Error bounds on the Si–N spin correlation in SiN

SiN has a bond of 1.57 Å, with z pointing from Si to N. Ĥ is the Coulomb Hamiltonian of 9 electrons (12 more are frozen) in 8 orbitals: 5σ² 6σ² 2π⁴ 7σ¹ of Hartree–Fock (ROHF) in cc-pVTZ, and the 3 virtual combinations closest to the STO-3G space. Its rounded integrals define a finite-basis problem, not the continuum one. Energies are in mEh, with totals counted from E(ROHF) = −343.286 Eh. The spin-averaged Fock levels are 5σ −1035 (75% on N), 6σ −493 (91% on Si), 2π −409 (76% on N), 7σ −236 (87% on N), 3π 197 (76% on Si) and 8σ 591 (71% on Si). Percentages are uncertified weights of orbitals on atoms and, below, of vectors in excitations i → a of the ROHF determinant (only the largest are listed).

ψ is the lowest of 616 ²A₁ states (in C₂v), and A is the Si–N spin correlation, the scalar product of the valence spins on the two atoms. Operators are projected on these states. Atomic orbitals are the valence STO-3G functions, projected on the active orbitals and Löwdin-orthogonalized. Enclose ⟨A⟩ in ψ from the means E, a and standard deviations σ, Δ of Ĥ, A in trial states φ: configuration interaction truncated by excitation rank. A sharp floor under the second level may be used. Bounds are rounded outwards. Widths are taken from the printed bounds; other table entries, intermediate steps and diagnostics use unrounded values.

As an exception, ratios quoted in the text come from the printed numbers. Bounds on sin θ are rounded up, and the worst-case cos θ down.

On the ²A₁ states, verified factorizations give A₋ = −4.5 ≤ A ≤ A₊ = 0. The determinant's Δ² = 0.911² is 31% 2π² → 3π², 22% 2π → 3π and 19% 5σ 2π → 3π 8σ, and its σ² = 333² is 36% 2π² → 3π², 17% 5σ 2π → 3π 8σ and 11% 2π 7σ → 3π 8σ. The second ²A₁ level (60% 6σ → 7σ), rounded down, is β = 35. A verified Cholesky factorization of Ĥ − β plus a rank-one term proves that only ψ lies below it (this step needs the whole matrix, and is not timed below).

Write ψ = φ cos θ + χ sin θ, with χ ⊥ φ. Any admixture of levels above β adds to the spread of φ's energy, so (Temple, Eckart) tan θ ≤ σ/(β − E), which for CISDT is 89.05/(35 + 91.8): at worst, sin θ = 0.5748 and cos θ = 0.8182. If B ⪰ 0 has mean b in φ, Cauchy–Schwarz gives ⟨B⟩ ≥ ⟨ψ|B|φ⟩²/b ≥ (b cos θ − Δ sin θ)²/b for a positive bracket (Weinhold). Here a = −1.076 and Δ = 1.026. For B = A + 4.5 the bracket is 3.424×0.8182 − 1.026×0.5748 = 2.212, so ⟨A⟩ ≥ −4.5 + 2.212²/3.424 ≈ −3.08. For B = 0 − A the bracket is 1.076×0.8182 − 1.026×0.5748 = 0.291, so ⟨A⟩ ≤ 0 − 0.291²/1.076 ≈ −0.07.

The same steps for each trial state, with the milliseconds taken to find it, give:
φ | dimension | ms | E | σ | a | Δ | sin θ ≤ | lower | upper
ROHF | 1 | <0.1 | 0.0 | 333 | −0.769 | 0.911 | 0.995 | A₋ | A₊
CIS | 12 | 0.3 | −5.1 | 327 | −0.824 | 0.946 | 0.993 | A₋ | A₊
CISD | 79 | 0.9 | −85.6 | 146 | −1.054 | 1.03 | 0.771 | −3.93 | A₊
CISDT | 258 | 4 | −91.8 | 89.0 | −1.076 | 1.03 | 0.575 | −3.08 | −0.07
CISDTQ | 478 | 17 | −95.5 | 39.3 | −1.108 | 1.06 | 0.289 | −1.95 | −0.51
CISDTQ5 | 588 | 33 | −96.0 | 10.9 | −1.112 | 1.06 | 0.0830 | −1.31 | −0.93
CISDTQ56 | 614 | 35 | −96.1 | 2.94 | −1.113 | 1.06 | 0.0225 | −1.162 | −1.064

The ROHF value, −0.7687, is first excluded by CISDTQ5, and CISDTQ56 proves that correlation in this space lowers ⟨A⟩ by 0.295 to 0.394. ⟨A⟩ is negative, as CISDT is the first to prove. The width at CISDTQ56 is 28% of 0.344, the distance from ROHF's −0.769 to the uncertified true −1.113.

Diagonalization (uncertified) gives E₀ = −96.05 and ⟨A⟩ = −1.1127, and locates the slack. For some of the trial states, the table compares the bound on sin θ that an exact E₀ would allow with the true value, and then shows what the error χ is made of and how much it changes ⟨A⟩:
φ | E − E₀ | Eckart's √((E − E₀)/(β − E₀)) | true sin θ | χ | unsigned cosine of χ and (A − a)φ | linear term, sin 2θ ⟨χ, Aφ⟩ | ⟨A⟩ − a
CISDT | 4.3 | 0.19 | 0.064 | 60% quadruples | 0.26 | −0.035 | −0.036
CISDTQ | 0.53 | 0.064 | 0.016 | 79% 5-fold excitations | 0.14 | −0.0048 | −0.0049
CISDTQ5 | 0.035 | 0.017 | 0.0034 | 90% 6-fold excitations | 0.057 | −0.00041 | −0.00041
CISDTQ56 | 0.0019 | 0.0039 | 0.00067 | 96% 7-fold excitations | 0.023 | −3.2×10⁻⁵ | −3.2×10⁻⁵

At CISDTQ, the bound on sin θ is 18 times the truth: it allows for an error only 131 above E₀, while the root-mean-square excitation is 2450. For CISDTQ, (A − a)φ is 65% doubles and χ mainly 5-fold excitations, and taking the two as parallel overstates the linear term 7.1-fold.

With CISDTQ56's sin θ ≤ 0.0225, other observables are bounded too:
observable | range | ROHF | a | Δ | lower | upper
occupation of 3π, the number of electrons in that shell | [0, 4] | 0 | 0.156 | 0.495 | 0.134 | 0.181
spin population of N, n↑ − n↓ on that atom for the largest S_z | [−3, 4] | 0.869 | 0.799 | 0.809 | 0.760 | 0.837

Varying Si–N, with new orbitals, CISDTQ56 gives:
Si–N | β − E | σ | sin θ ≤ | range | a | Δ | lower | upper
1.40 Å | 131 | 2.28 | 0.0175 | [−4.5, 0] | −1.106 | 1.07 | −1.144 | −1.068
1.57 Å | 131 | 2.94 | 0.0225 | [−4.5, 0] | −1.113 | 1.06 | −1.162 | −1.064
1.80 Å | 129 | 3.33 | 0.0259 | [−4.5, 0] | −1.11 | 1.03 | −1.17 | −1.05
2.10 Å | 112 | 2.81 | 0.0250 | [−4.5, 0] | −1.12 | 0.985 | −1.18 | −1.07
2.50 Å | 88 | 1.95 | 0.0222 | [−4.5, 0] | −1.279 | 0.952 | −1.323 | −1.236